Is there a bond in the 5fδ state of CH⁶⁺?

An electron in ℝ³ has H = −½Δ − 6/r_A − 1/r_B in atomic units, with A and B fixed R apart. In ξ = (r_A+r_B)/R and η = (r_B−r_A)/R, the level that becomes 5f in the united atom, 5fδ, has axial angular momentum m = 2, one node in ξ and one node in η. With its energy E(R), does W = E + 6/R have a well, or dip under its limit at infinite R?

Bounds are rounded outwards (lower ones down, upper ones up), with distances after "good to" rounded up. The percentage and the limit on t come from the printed numbers, and are rounded down.

4dδ and 5fδ never cross, so at large R they end at −9/8 (n = 4 on A) and −18/25 (n = 5 on A), 5fδ with parabolic numbers n₁ = 1, n₂ = 1. There W ≈ −18/25 + 5/R + 25/(3R³) (uncertified), which repels at long range through the charges 1 and 5 of the fragments.

With E = −2p²/R², 2r_Ar_B(H−E) is the sum of X = −∂(ξ²−1)∂ + 4/(ξ²−1) + p²(ξ²−1) − 7Rξ on ξ > 1 and Y = −∂(1−η²)∂ + 4/(1−η²) + p²(1−η²) − 5Rη on |η| < 1. X's second eigenvalue α and Y's second β grow with p and cancel at the level, so 5fδ lies above a trial energy exactly when α + β > 0 there. On Laguerre and Legendre series, X and Y are diagonal plus a sum of squares. Dropping the squares beyond a cut gives exact floors under α and β, and zeroing the coefficients beyond it gives ceilings. At R = 39.3, cuts at N Laguerre and L Legendre terms give:
N | L | W ≥ | W ≤ | above −18/25?
3 | 11 | −1.024 | −0.491 | undecided
3 | 13 | −0.735 | −0.547 | undecided
3 | 15 | −0.684 | −0.578 | yes
3 | 17 | −0.612 | −0.589 | yes
3 | 19 | −0.595 | −0.592 | yes
3 | 21 | −0.593 | −0.592 | yes

By the virial theorem the product RE falls as R grows, with slope −⟨−½Δ⟩. So a floor under E at R keeps W ≥ −18/25 inwards as far as (RE + 6)/(−18/25). From R = 60:
E(60) ≥ −0.737, so RW ≥ 60×(−0.737) + 6 = −38.22, good to 53.1.
E(53.1) ≥ −0.739, so RW ≥ 53.1×(−0.739) + 6 = −33.2409, good to 46.2.
E(46.2) ≥ −0.742, so RW ≥ 46.2×(−0.742) + 6 = −28.2804, good to 39.3.
E(39.3) ≥ −0.746, so RW ≥ 39.3×(−0.746) + 6 = −23.3178, good to 32.4.
E(32.4) ≥ −0.751, so RW ≥ 32.4×(−0.751) + 6 = −18.3324, good to 25.5.
E(25.5) ≥ −0.759, so RW ≥ 25.5×(−0.759) + 6 = −13.3545, good to 18.6.
E(18.6) ≥ −0.773, so RW ≥ 18.6×(−0.773) + 6 = −8.3778, good to 11.7.
E(11.7) ≥ −0.802, so RW ≥ 11.7×(−0.802) + 6 = −3.3834, good to 4.7.
E(4.7) ≥ −0.889, so RW ≥ 4.7×(−0.889) + 6 = 1.8217, which isn't negative.
These 9 steps (0.1 s) prove W ≥ −18/25 for all R ≤ 60. They exclude neither a well above −18/25 nor one beyond 60. The 5/R alone would allow steps of 5/(18/25) ≈ 6.94; the first is 6.9, and the shortest but the last 6.9.

At R = 39.3, E ≤ −0.7453 lies at least 0.0253 under −18/25, which is at least 16.5% of the repulsion 6/39.3. Multiplying both charges by t and dividing R by t multiplies E by t² and the repulsion by t³, so 5fδ would dip under its limit for t < 0.165.